C–H stretches of vinyl isothiocyanate with 4 quanta

In vinyl isothiocyanate (SMILES C=CN=C=S), with the dihedral C–C–N–C near 180°, take 2 C–H bonds that share their C atom, namely those of the CH₂ group, and no other motion. With Δrᵢ a bond's extension and Morse parameters a = 1.91 Å⁻¹, let xᵢ = aᵢΔrᵢ ∈ ℝ, pᵢ = −i∂/∂xᵢ and yᵢ = 1 − exp(−xᵢ). Masses, angles and B3LYP/def2-SVP force constants, rounded, give in cm⁻¹

H = 66.1(p₁² + p₂²) − 4.91p₁p₂ + 39500y₁² + 39200y₂² − 50y₁y₂.

With eigenvalues E₀ ≤ E₁ ≤ … counted by multiplicity, enclose the cluster E₁₀ to E₁₄, in which the bonds share 4 quanta. All claims are about this model, not about experiment.

Bounds, including derived ones and the highest Ritz value, are rounded outwards (lower ones down, upper ones up), and the fraction paid for each cross term is rounded up. Percentages come from the printed numbers.

Uncoupled, the Morse levels are 3231.687(v + ½) − 66.1(v + ½)² for bond 1 and 3219.391(v + ½) − 66.1(v + ½)² for bond 2. In products of those states the cluster's diagonal energies are 14797.0 for |40⟩; 15181.1 for |31⟩; 15300.9 for |22⟩; 15156.5 for |13⟩; 14747.9 for |04⟩. Moving one quantum gives elements such as ⟨40|H|31⟩ = −103.0, ⟨31|H|22⟩ = −126.6 and ⟨13|H|04⟩ = −102.9; for harmonic bonds 1 and 2 with a single quantum it would be −2.455·24.40 − 25/24.40 = −60.9, where 24.40 is the geometric mean of √(39500/66.1) and √(39200/66.1). The eigenvalues of this block are the usual local-mode estimate, and are not bounds.

To count levels, pay for each cross term out of its two squares (2|ab| ≤ a² + b²). That leaves 0.962 of the pᵢ² terms and 0.999 of the yᵢ² terms, so H is at least a sum of Morse oscillators with levels 3168.105(v + ½) − 63.5882(v + ½)² for bond 1 and 3156.051(v + ½) − 63.5882(v + ½)² for bond 2. It gives E₁₀ ≥ 14482.7, which is 236 too low. But it has just 15 states with at most 4 quanta, and the lowest of the others, |05⟩, proves E₁₅ ≥ 17002.8.

That is 1573 above the highest Ritz value in those 15 products, 15429.79, so Temple's inequality, with that Ritz vector's variance, gives E₁₄ ≥ 15415.18. For the other levels it would divide by spacings inside the cluster. Lehmann's method needs only the outer gap: if (H − λ)(H − 17002.8) is negative on a j-dimensional space, then E_(15−j) > λ. The table gives the distance between Lehmann's and Ritz's bounds before rounding (but with their floating-point margins), for three levels and for the widest in the cluster, which is also given relative to the cluster's spread of 707.

quanta in the basis | functions | E₀ | E₁₀ | E₁₄ | widest | widest/spread | time
≤ 4 | 15 | 0.00012 | 6.8 | 15 | 15 | 2.1% | 20 ms
≤ 6 | 28 | 2.0×10⁻⁶ | 1.3 | 0.81 | 2.9 | 0.41% | 20 ms
≤ 8 | 45 | 4.5×10⁻⁷ | 0.034 | 0.024 | 0.055 | 0.0078% | 40 ms
≤ 10 | 66 | 5.0×10⁻⁷ | 0.0015 | 0.00093 | 0.0017 | 0.00024% | 50 ms

The best enclosures are 3191.94521 ≤ E₀ ≤ 3191.94522 and the following. The last column is the Ritz state's weight on products with all quanta in one bond, uncertified.

level | enclosure | block's eigenvalue | which is | weight
E₁₀ | [14718.6115, 14718.6131] | 14720.83 | too high | 0.93
E₁₁ | [14766.2226, 14766.2243] | 14768.48 | too high | 0.92
E₁₂ | [15062.1627, 15062.1645] | 15065.34 | too high | 0.08
E₁₃ | [15197.6483, 15197.6499] | 15200.79 | too high | 0.06
E₁₄ | [15425.3856, 15425.3866] | 15428.02 | too high | 0.01

The same calculation encloses the lower clusters. The lowest 2 levels of a cluster span [115.09, 115.10] with 1 quantum, [70.000, 70.001] with 2, [42.298, 42.299] with 3 and [47.609, 47.613] with 4.

Gaps and ratios use the printed bounds unless stated. Intermediate decimals and uncertified values are each rounded from full precision.